H₄³⁺ as a kite, lowest π state: a lower bound from the local energy of a combination of Slater functions

An electron moves around these fixed nuclei, with positions (x, y, z) in bohr:
  1: charge 1 at (3.36, 0, 0)
  2: charge 1 at (−2.4, 0, 0)
  3: charge 1 at (−0.48, 1.92, 0)
  4: charge 1 at (−0.48, −1.92, 0)
E is the lowest level that is odd in z. In atomic units, without the constant repulsion between the nuclei, H = −∇²/2 + V, where V is the sum over the nuclei of −(charge)/(distance from the nucleus). The lowest such state is χ = z times a positive function, as it has no nodes beyond those that its symmetry forces. Since ∇²χ = 0, ∇²(χf) = χΔf, where Δf = ∇²f + 2∇χ·∇f/χ.
A variational calculation with many Gaussians gives E ≈ −0.8981 (computed). The task is to prove a lower bound without a basis set.

Terms that are alike share a coefficient, and are written as sums:
  Σ is over all the nuclei
  Σ_B is over nucleus 2
  Σ_C is over nuclei 3 and 4
  Σ_K is over the pairs (2, 3) and (2, 4), 2.7 apart
  Σ_L is over the pair (3, 4), 3.8 apart
  Σ_N is over the pair (1, 2), 5.8 apart
  Σ_T is over the triple (2, 3, 4)
  Σ_U is over the triple (1, 3, 4)
Inside a sum, a, b and d are the electron's distances from the first, second and third nucleus. So |∇a| = 1 and Δa = 4/a, and c = ∇a·∇b is the cosine of the angle between the directions to the two nuclei. Also r² = x² + y² + z².

For a positive function P, which may have cusps but no kink across a surface, the local energy of φ = χP is
  W = Hφ/φ = V − ΔP/(2P).
For any state ψ of this symmetry, integration by parts gives ⟨ψ|H − W|ψ⟩ = ∫|∇ψ − ψ∇φ/φ|²/2 ≥ 0, so E ≥ inf W (Barta's inequality). If P is a linear combination of fixed functions, W ≥ a given bound is one linear constraint on the coefficients for each point, so the best bound comes from linear programs, and needs no integrals. Only a few constraints are active. Adding a multiple of f to P changes W at the rate ((V − W)f − Δf/2)/P. The sum of these rates, weighted by the active constraints' Lagrange multipliers, is the rate at which the best bound starts to change, so it gives the coefficient's sign. The exception is an f that outgrows P far away, as a negative coefficient would then make P negative. Limits are for ε → 0⁺. Where W diverges, the constraint is that its leading coefficient is not negative, and the rates are those of that coefficient. The rates use the printed coefficients. Multipliers and optimized values are only computed. The multipliers add up to 1, apart from those where W diverges, and negligible ones are left out. “Proved” means that P > 0 and W ≥ the bound were verified for all configurations by interval arithmetic on boxes, with 1/r as a coordinate far away, and with each pole bounded through its coefficient. Proved bounds are rounded down, and the gaps and their percentages come from the bounds and E as printed.

Far away, W tends to −k²/2 if P falls off as exp(−kr), so the bound can only approach E if k ≤ √(−2E) ≈ 1.34. Start with equal orbitals on all the nuclei, P = Σ(exp(−1.2a)). At a nucleus, W has a pole with coefficient 2.4/P minus the charge. For one nucleus of each kind:
  nucleus 1: P ≈ 1.013, coefficient 1.369
  nucleus 2: P ≈ 1.078, coefficient 1.226
  nucleus 3: P ≈ 1.054, coefficient 1.277
No pole is negative, and E ≥ −1.32 is proved, which leaves a gap of 0.42 to the computed E. W is lowest at (−0.3, 0, 0), 1.9 from nuclei 3 and 4, which is constraint (1).

Each new term comes from a scan of simple ones, with exponents and constants sized from the variational calculation. Every candidate in turn is added, with all the coefficients roughly optimized, and is set aside if that fails or makes them very large. One of the rest is picked by how close its bound comes to the computed E, with a penalty for a long formula. The other candidates shown are sampled afterwards, favouring those that gain, but leaving out any that beat it or nearly tie. Pairs of the candidates shown are tried too, though some may be skipped. A pair is kept only if it looks clearly better than those tried that include the term picked and have no tiny coefficient. The search also tries dropping a term that it added earlier. These tries are reported only when they are adopted.

Round 1. About 140 candidates are tried for a term βf, including these:
  f = Σ_N(exp(−0.6a − 0.6b)/(a + b)), Δf = Σ_N((−2.4/(a(a + b)) − 2.4/(b(a + b)) + 0.72(1 + c)/(a + b) − 4/(a(a + b)²) − 4/(b(a + b)²) + 2.4(1 + c)/(a + b)² + 4(1 + c)/(a + b)³) exp(−0.6a − 0.6b)).
  f = y² exp(−2√(5 + r²)), Δf = (2 + 4r²y²/(5 + r²) + 2r²y²/((5 + r²)√(5 + r²)) − 18y²/√(5 + r²)) exp(−2√(5 + r²)).
  f = Σ_C(a² exp(−1.2a)), Δf = Σ_C((10 − 9.6a + 1.44a²) exp(−1.2a)). It outgrows P far away, so β ≥ 0.
  f = Σ_B(a² exp(−4a)), Δf = Σ_B((10 − 32a + 16a²) exp(−4a)).
With all the coefficients optimized again:
  f | rate at (1) | best β | bound
  Σ_N(exp(−0.6a − 0.6b)/(a + b)) | 0.013 | 93 | −1.02
  y² exp(−2√(5 + r²)) | −0.038 | −2.7 | −1.22
  Σ_C(a² exp(−1.2a)) | −0.12 | no gain (meaning under about 1% of what is left to gain)
  Σ_B(a² exp(−4a)) | −0.0068 | −4.4 | −1.31
Keep Σ_N(exp(−0.6a − 0.6b)/(a + b)), so that P = Σ(exp(−1.2a)) + β Σ_N(exp(−0.6a − 0.6b)/(a + b)).
With β = 100, E ≥ −1.023 is proved, which leaves a gap of 0.12.
At the optimum, the active constraint is:
  (1) (−1.7, 1.3, 2.1), 2.5 from nucleus 3: multiplier 1

Round 2. About 140 candidates are tried for a term γf, including these:
  f = Σ_T(exp(−0.4a − 0.4b − 0.4d)).
  f = exp(−1.2√(20 + r²)), Δf = (1.44r²/(20 + r²) + 1.2r²/((20 + r²)√(20 + r²)) − 6/√(20 + r²)) exp(−1.2√(20 + r²)).
  f = Σ_L((a − b) exp(−1.2a) + (b − a) exp(−1.2b)), Δf = Σ_L((4/a − 4/b − 7.2 + 4.8b/a + 1.44a − 1.44b + 2.4c) exp(−1.2a) + (−4/a + 4/b − 7.2 + 4.8a/b − 1.44a + 1.44b + 2.4c) exp(−1.2b)).
  f = Σ_K(exp(−1.2a)/(2 + b)), Δf = Σ_K((−4.8/(a(2 + b)) + 1.44/(2 + b) − 4/(b(2 + b)²) + 2.4c/(2 + b)² + 2/(2 + b)³) exp(−1.2a)).
With all the coefficients optimized again:
  f | rate at (1) | best γ | bound
  Σ_T(exp(−0.4a − 0.4b − 0.4d)) | 0.020 | 4.4 | −0.973
  exp(−1.2√(20 + r²)) | 0.00087 | 6.4 | −1.020
  Σ_L((a − b) exp(−1.2a) + (b − a) exp(−1.2b)) | 0.12 | 0.15 | −1.002
  Σ_K(exp(−1.2a)/(2 + b)) | −0.00079 | no gain
Keep Σ_T(exp(−0.4a − 0.4b − 0.4d)), so that P = Σ(exp(−1.2a)) + β Σ_N(exp(−0.6a − 0.6b)/(a + b)) + γ Σ_T(exp(−0.4a − 0.4b − 0.4d)).
With γ = 4.4 and β = 100, E ≥ −0.974 is proved, which leaves a gap of 0.076.
At the optimum, the active constraints are:
  (1) (1.9, 3, 1.5), 3.0 from nucleus 3: multiplier 0.62
  (2) (−1.1, 1.5, 2.8), 2.9 from nucleus 3: multiplier 0.38

Round 3. About 140 candidates are tried for a term δf, including these:
  f = Σ_K((b² − a²) exp(−2b)), Δf = Σ_K((8a²/b − 16b − 4a² + 8ac + 4b²) exp(−2b)).
  f = Σ_N(ab exp(−0.6a − 0.6b)), Δf = Σ_N((4a/b + 4b/a − 1.2a(3 + c) − 1.2b(3 + c) + 2c + 0.72ab(1 + c)) exp(−0.6a − 0.6b)). It outgrows P far away, so δ ≥ 0.
  f = exp(−2√(5 + r²)), Δf = (4r²/(5 + r²) + 2r²/((5 + r²)√(5 + r²)) − 10/√(5 + r²)) exp(−2√(5 + r²)).
  f = Σ_U(exp(−0.4a − 0.4b − 0.4d)).
With all the coefficients optimized again:
  f | rates at (1), (2) | weighted sum | best δ | bound
  Σ_K((b² − a²) exp(−2b)) | 0.11, 0.091 | 0.10 | 0.034 | −0.971
  Σ_N(ab exp(−0.6a − 0.6b)) | 0.18, 0.085 | 0.14 | 0.24 | −0.962
  exp(−2√(5 + r²)) | −0.00069, −0.00073 | −0.00071 | −9.1 | −0.967
  Σ_U(exp(−0.4a − 0.4b − 0.4d)) | 0.0095, 0.00014 | 0.0059 | 15 | −0.937
Keep Σ_U(exp(−0.4a − 0.4b − 0.4d)), so that P = Σ(exp(−1.2a)) + β Σ_N(exp(−0.6a − 0.6b)/(a + b)) + γ Σ_T(exp(−0.4a − 0.4b − 0.4d)) + δ Σ_U(exp(−0.4a − 0.4b − 0.4d)).
With δ = 15, γ = 15 and β = −49, E ≥ −0.938 is proved, which leaves a gap of 0.040.
At the optimum, the active constraints are:
  (1) (−1, 2.1, 2.5), 2.6 from nucleus 3: multiplier 0.96
  (2) (1.9, 0, 0), 1.5 from nucleus 1: multiplier 0.04

Round 4. So far k = 1.2. Try other values in P = Σ(exp(−ka)) + β Σ_N(exp(−0.5ka − 0.5kb)/(a + b)) + γ Σ_T(exp(−ka/3 − kb/3 − kd/3)) + δ Σ_U(exp(−ka/3 − kb/3 − kd/3)), with k/3 rounded up to two digits, optimizing the coefficients for each:
  k = 0.96: −1.009
  k = 1: −0.967
  k = 1.1: set aside (meaning that the optimization failed, or made a coefficient far larger)
  k = 1.2: −0.937
  k = 1.3: −0.998
So k stays at 1.2.

Round 5. About 140 candidates are tried for a term ηf, including these:
  f = Σ_L(b exp(−1.2a) + a exp(−1.2b)), Δf = Σ_L((4/b − 4.8b/a + 1.44b − 2.4c) exp(−1.2a) + (4/a − 4.8a/b + 1.44a − 2.4c) exp(−1.2b)). It outgrows P far away, so η ≥ 0.
  f = y² exp(−1.2√(20 + r²))/(20 + r²), Δf = (2/(20 + r²) − 10.8y²/((20 + r²)√(20 + r²)) − 18y²/(20 + r²)² + 1.44r²y²/(20 + r²)² + 6r²y²/((20 + r²)²√(20 + r²)) + 8r²y²/(20 + r²)³) exp(−1.2√(20 + r²)).
  f = Σ_N(a exp(−1.2b)), Δf = Σ_N((4/a − 4.8a/b + 1.44a − 2.4c) exp(−1.2b)). It outgrows P far away, so η ≥ 0.
  f = Σ_L(exp(−0.6a − 1.2b) + exp(−1.2a − 0.6b)), Δf = Σ_L((−2.4/a − 4.8/b + 1.8 + 1.44c) exp(−0.6a − 1.2b) + (−4.8/a − 2.4/b + 1.8 + 1.44c) exp(−1.2a − 0.6b)).
With all the coefficients optimized again:
  f | rates at (1), (2) | weighted sum | best η | bound
  Σ_L(b exp(−1.2a) + a exp(−1.2b)) | 0.093, −0.12 | 0.084 | 0.21 | −0.931
  y² exp(−1.2√(20 + r²))/(20 + r²) | 0.00019, −0.00014 | 0.00018 | 72 | −0.934
  Σ_N(a exp(−1.2b)) | −0.044, −0.023 | −0.043 | no gain
  Σ_L(exp(−0.6a − 1.2b) + exp(−1.2a − 0.6b)) | −0.0032, −0.0045 | −0.0033 | −4.8 | −0.922
Keep Σ_L(exp(−0.6a − 1.2b) + exp(−1.2a − 0.6b)), so that P = Σ(exp(−1.2a)) + β Σ_N(exp(−0.6a − 0.6b)/(a + b)) + γ Σ_T(exp(−0.4a − 0.4b − 0.4d)) + δ Σ_U(exp(−0.4a − 0.4b − 0.4d)) + η Σ_L(exp(−0.6a − 1.2b) + exp(−1.2a − 0.6b)).
With η = −5, δ = 17, γ = 17 and β = −56.5, E ≥ −0.923 is proved, which leaves a gap of 0.025.

In all, P = Σ(exp(−1.2a)) − 56.5 Σ_N(exp(−0.6a − 0.6b)/(a + b)) + 17 Σ_T(exp(−0.4a − 0.4b − 0.4d)) + 17 Σ_U(exp(−0.4a − 0.4b − 0.4d)) − 5 Σ_L(exp(−0.6a − 1.2b) + exp(−1.2a − 0.6b))
gives E ≥ −0.923. The gap is 2.8% of the binding energy, −E.